Band minimum with Rashba spin–orbit coupling and a Zeeman term, in a rectangular lattice with plane group p2gg

A spin-½ particle in the infinite plane has H = p² + 0.3 p₁σy − 0.3 p₂σx + 0.05 σz + V, where p₁ and p₂ are the components of −i∇ along ∇x and across it (on the side of ∇y), and

V = −1.5 C₁ − 1.5 C₂
C₁ = sin x sin 2y
C₂ = sin 2x sin y

The coordinates are the phases bᵢ·r of the cell's reciprocal basis, so ∇² = ∂x² + 0.5∂y², with energies in units of ħ²b₁²/2m. Reciprocal vectors G = (h, j) have integer entries, and |G|² = h² + 0.5j². Bound its least energy E₁ over all Bloch vectors.

Bounds are rounded outwards (lower ones down, upper ones up), and squared distances are rounded up. Percentages come from the printed numbers.

Term by term V ≥ −(1.5×1 + 1.5×1) = −3, and subdividing the cell proves V ≥ v = −2.31. First bound E₀, the least energy of p² + V, whose eigenfunction is positive and so fully symmetric.

function | t = p² | mean square
f₁ = 1 | 0 | 1
f₂ = cos x cos y | 1.5 | 1/4
f₃ = sin x sin 2y | 3 | 1/4
f₄ = cos 2x | 4 | 1/2
f₅ = sin 2x sin y | 4.5 | 1/4
f₆ = cos x cos 3y | 5.5 | 1/4
f₇ = cos 4y | 8 | 1/2
f₈ = cos 3x cos y | 9.5 | 1/4
f₉ = cos 2x cos 4y | 12 | 1/4
f₁₀ = cos 3x cos 3y | 13.5 | 1/4

C₁f₁ = f₃
C₂f₁ = f₅
Vf₁ = −1.5 f₃ − 1.5 f₅
C₁f₃ = (1/4) f₁ − (1/4) f₄ − (1/4) f₇ + (1/4) f₉
C₂f₃ = (1/4) f₂ − (1/4) f₆ − (1/4) f₈ + (1/4) f₁₀
Vf₃ = −0.375 f₁ − 0.375 f₂ + 0.375 f₄ + 0.375 f₆ + 0.375 f₇ + 0.375 f₈ − 0.375 f₉ − 0.375 f₁₀

Orthogonal to f₁ and f₃, p² + V ≥ t + v ≥ 1.5 − 2.31 = −0.81. So E = −0.861 is a lower bound if the Schur complement of p² + V − E on f₁ and f₃ is nonnegative. Each other function lowers that by at most the product of its couplings over t + v − E, which leaves [[a, b], [b, c]], with
a = 0.861 − 0.5625/3.051 ≥ 0.6766
c = 0.96525 − (9/256)/0.051 − 0.0703125/2.551 − (9/256)/4.051 − 0.0703125/6.551 − (9/256)/8.051 − (9/256)/10.551 − (9/256)/12.051 ≥ 0.2183
b = −0.375
As a > 0 and ac ≥ b², E₀ ≥ −0.861. From above, f₁ + u f₃ has energy (−0.75 u + 0.75 u²)/(1 + 0.25 u²), and u = 0.47 gives E₀ ≤ −0.177. More functions give −0.31722 ≤ E₀ ≤ −0.31721.

Without V the least energy is min [p² − √(0.09 p² + 0.0025)] = −0.05, so E₁ ≥ −2.3600. Multiplying the minimizing spinor plane wave by that eigenfunction gives E₁ ≤ E₀ − 0.05 ≤ −0.3672. Completing squares, H = (p₁ + 0.15σy)² + (p₂ − 0.15σx)² − 0.045 + 0.05σz + V. A gauge field, even a matrix one, can't bring the kinetic energy below that of the spinor's modulus, so this diamagnetic inequality gives E₁ ≥ E₀ − 0.045 − 0.05 ≥ −0.4123. Or give a share s of p² to the spin terms and the rest to V, and add the two parts' least energies. These rows include the best of s = 0.1, 0.2, …, 0.9:

s | spin part ≥ | lattice part ≥ | E₁ ≥
0.2 | −0.1181 | −0.3965 | −0.5146
0.4 | −0.0674 | −0.5228 | −0.5902

V's symmetries, with the spin turned to match and time reversed for each reflection, leave 1/4 of the zone, a quadrilateral with corners Γ = (0, 0), Y = (0, 1/2), X = (1/2, 0) and S = (1/2, 1/2). Keep 366 spinor waves, and use H ≥ p² − 0.3 |p| − 2.36 on the rest, with |p| ≥ |G| − max |k|, in a Schur complement at energy 0.4, to get a lower matrix. Cut the domain into cells, and let μ be the lower matrix's least eigenvalue at k, which is at most the lowest band there. For any point c, μ − |k − c|² is concave in k, so its least value at the corners bounds the whole cell. With rounded entries, eight triangles give E₁ ≥ −0.3836:

corners | μ there | c | squared distance to c | least difference
Γ, (0, 1/4), (1/8, 1/8) | −0.3759, −0.3669, −0.3695 | (0.02, 0.09) | 0.0045, 0.0132, 0.0117 | −0.3812
Γ, (1/4, 0), (1/8, 1/8) | −0.3759, −0.3547, −0.3695 | (0.08, 0) | 0.0064, 0.0289, 0.0099 | −0.3836
(0, 1/4), Y, (1/4, 1/4) | −0.3669, −0.3260, −0.3407 | (0.07, 0.25) | 0.0049, 0.0362, 0.0324 | −0.3731
(1/8, 1/8), (0, 1/4), (1/4, 1/4) | −0.3695, −0.3669, −0.3407 | (0.07, 0.19) | 0.0052, 0.0067, 0.0342 | −0.3749
(1/8, 1/8), (1/4, 0), (1/4, 1/4) | −0.3695, −0.3547, −0.3407 | (0.15, 0.1) | 0.0010, 0.0150, 0.0213 | −0.3705
(1/4, 0), X, (1/4, 1/4) | −0.3547, −0.2614, −0.3407 | (0.25, 0.07) | 0.0025, 0.0650, 0.0162 | −0.3572
(1/4, 1/4), Y, S | −0.3407, −0.3260, −0.2114 | (0.14, 0.36) | 0.0182, 0.0294, 0.1394 | −0.3589
(1/4, 1/4), X, S | −0.3407, −0.2614, −0.2114 | (0.27, 0.23) | 0.0006, 0.0794, 0.0894 | −0.3413

Ritz's value at Γ gives E₁ ≤ −0.375823. The slack is the distance to the best upper bound, as a share of E₀ − E₁ ≈ 0.0586. Now bisect the worst cell repeatedly, each half keeping its parent's bound if that is better. Here the corner values and distances aren't rounded.

method | E₁ ≥ | slack | time
diamagnetic | −0.4123 | 62% | –
sharing, s = 0.2 | −0.5146 | 237% | –
two triangles | −0.4055 | 51% | 0.4 s
eight triangles | −0.3827 | 12% | 1.8 s
30 triangles | −0.375882 | 0.10% | 8.6 s
120 triangles | −0.375824 | 0.0017% | 34 s

So −0.375824 ≤ E₁ ≤ −0.375823. The spin terms gain between 1.17 and 1.18 times what they do without V. At other couplings:

spin–orbit terms times | E₀ − E₁ | without V | a near-best k
0.5 | [0.0521, 0.0522] | 0.0500 | (0, 0)
1 | [0.0586, 0.0587] | 0.0500 | (0, 0)
1.5 | [0.0763, 0.0765] | 0.0630 | (0.19, 0)